Density-matrix conditions for a 10-site piece of the triangular lattice in the attractive Hubbard model

The sites, with one orbital each, lie on a triangular grid:

   1
 2   3   4   5
   6   7   8   9
            10

The 17 nearest-neighbour bonds are 1–2–3–4–5, 6–7–8–9–10, 1–3, 2–6, 3–6, 3–7, 4–7, 4–8, 5–8, 5–9 and 8–10. The Hamiltonian is H = −t Σ hᵢⱼ + U Σ nᵢ↑nᵢ↓, where hᵢⱼ = Σσ (c†ᵢσ cⱼσ + h.c.) hops along a bond. Here t = 1 and U = −6, so energies are in units of t.

We bound E₀, the lowest energy of this finite lattice model with eight electrons and any spin, by minimizing ⟨H⟩ under conditions that every two-electron density matrix obeys. The dual solutions are verified in interval arithmetic.

Bounds are rounded outwards (lower ones down, upper ones up, after a tiny safety margin that can shift even round values). Gaps, gains and their percentages come from the printed numbers.

The one-electron levels are −3.696, −2.618, −1, −0.382, 0.178, 1 (twice), 1.518 and 2 (twice), so eight free electrons close a shell below a gap of 0.560. The best determinant found gives E₀ ≤ −28.691 and a Lanczos vector of spin 0 over 44,100 determinants gives E₀ ≤ −30.287, a correlation energy of 1.596.

Averaged over spin rotations and the symmetry (1↔10, 2↔9, 3↔8, 4↔7, 5↔6), the one- and two-electron density matrices have 1355 distinct entries, which fix ⟨H⟩ and are tied by ⟨Σnᵢ⟩ = 8 and ⟨c†c(Σnᵢ − 8)⟩ = 0. Condition D asks for ⟨A†A⟩ ≥ 0 for every combination A of products cc, which gives blocks of 55 singlet and 45 triplet pairs. Alone, it lets all 28 electron pairs take the ground state of two electrons with the one-body terms divided by 7. That energy is at least −6.0569 for a singlet and −0.9021 for a triplet, so E₀ ≥ 28×(−6.0569) = −169.5932. This puts 2.10 electrons in one orbital.

Q does the same for c†c†, and G for c†c less a constant, with 100 charge and 100 spin operators. T1 and T2 ask for ⟨A†A + AA†⟩ ≥ 0 with A made of ccc or of c†cc, in which three-electron terms cancel. Here their terms lie on at most two sites or on one of the 30 connected triples. Symmetry splits the blocks further.

conditions | largest block | seconds | E₀ ≥ | gap/correlation energy
DQ | 30 | 1.8 | −169.298 | 8710%
DG | 50 | 3.7 | −31.137 | 53%
DQG | 50 | 4.2 | −31.043 | 47%
DQG + T1 | 75 | 5.6 | −30.916 | 39%
DQG + T2 terms within a bond | 56 | 4.5 | −30.997 | 44%
DQG + T2 terms on any two sites | 140 | 7.1 | −30.695 | 26%
DQG + T1 + T2 | 230 | 22 | −30.543 | 16%

The optima found violate the missing conditions by these lowest eigenvalues, for A with a unit vector of coefficients over distinct products of spin orbitals.

optimum | Q (singlet, triplet) | G (charge, spin) | T1 (spin ½, 3/2) | T2 (spin ½, 3/2)
D | −0.97, −0.95 | −5.8, −6.3 | −1.7, −1.6 | −6.3, −6.3
DQ | imposed | −3.0, −3.1 | −0.38, −0.28 | −3.0, −3.0
DG | −0.059, ≥ 0 | imposed | −0.069, −0.018 | −0.085, −0.055
DQG | imposed | imposed | −0.045, −0.013 | −0.076, −0.049
DQG + T1 | imposed | imposed | imposed | −0.055, −0.040

A most violated T2 operator at the DQG optimum has 3%, 65% and 32% of its weight on one, two and three sites. Of the 0.500 that T1 and T2 gain together, T1 alone brings 25% and T2 within bonds 9%. Taking one block out of DQG lowers its unrounded bound by 137.751 for G's spin block, 0.095 for Q's singlets, 0.076 for G's charge block, 0.063 for D's singlets and 0.005 for D's triplets, and by under 0.001 for Q's triplets. Some of the uncertified optimal moments compare with the symmetry-averaged trial state's as follows.

moment | DQ | DQG | all five | trial state
⟨n₁⟩ | 0.840 | 0.956 | 0.976 | 1.021
⟨n₂⟩ | 0.795 | 0.760 | 0.739 | 0.726
⟨n₃⟩ | 0.757 | 0.642 | 0.618 | 0.568
⟨n₄⟩ | 0.809 | 0.844 | 0.839 | 0.851
⟨n₅⟩ | 0.798 | 0.799 | 0.828 | 0.834
⟨n₁↑n₁↓⟩ | 2.931 | 0.422 | 0.427 | 0.449
⟨n₂↑n₂↓⟩ | 2.770 | 0.308 | 0.291 | 0.285
⟨n₃↑n₃↓⟩ | 2.626 | 0.233 | 0.208 | 0.182
⟨n₄↑n₄↓⟩ | 2.813 | 0.342 | 0.330 | 0.334
⟨n₅↑n₅↓⟩ | 2.780 | 0.336 | 0.343 | 0.345
⟨h₁₂⟩ | 0.138 | 0.844 | 0.860 | 0.904
⟨h₁₃⟩ | 0.130 | 0.646 | 0.652 | 0.638
⟨h₂₃⟩ | 0.131 | 0.706 | 0.702 | 0.687
⟨h₂₆⟩ | 0.131 | 0.623 | 0.587 | 0.534
⟨h₃₄⟩ | 0.130 | 0.521 | 0.530 | 0.462
⟨S₁·S₂⟩ | −0.007 | −0.040 | −0.043 | −0.049
⟨S₁·S₃⟩ | −0.007 | −0.027 | −0.030 | −0.032
⟨S₂·S₃⟩ | −0.007 | −0.030 | −0.032 | −0.035
⟨S₂·S₆⟩ | −0.007 | −0.026 | −0.025 | −0.025
natural occupation 3 | 0.899 | 1.494 | 1.454 | 1.478
natural occupation 4 | 0.847 | 1.191 | 1.199 | 1.221
natural occupation 5 | 0.796 | 0.630 | 0.644 | 0.615
natural occupation 6 | 0.742 | 0.328 | 0.356 | 0.363

As the electron number N varies, the first three rungs give these lower bounds.

N | best determinant | trial spin | E₀ ≤ | DQ | DG | DQG | last gap/correlation energy
4 | −16.199 | 0 | −17.485 | −37.966 | −17.589 | −17.589 | 8.1%
5 | −18.037 | 1/2 | −19.702 | −61.730 | −21.196 | −21.180 | 89%
6 | −22.206 | 0 | −24.126 | −91.569 | −24.646 | −24.622 | 26%
7 | −24.170 | 1/2 | −25.940 | −127.441 | −27.957 | −27.897 | 111%
8 | −28.691 | 0 | −30.287 | −169.298 | −31.137 | −31.043 | 47%
9 | −30.350 | 1/2 | −31.852 | −216.970 | −34.178 | −34.031 | 145%
10 | −34.463 | 0 | −36.046 | −270.001 | −37.062 | −36.833 | 50%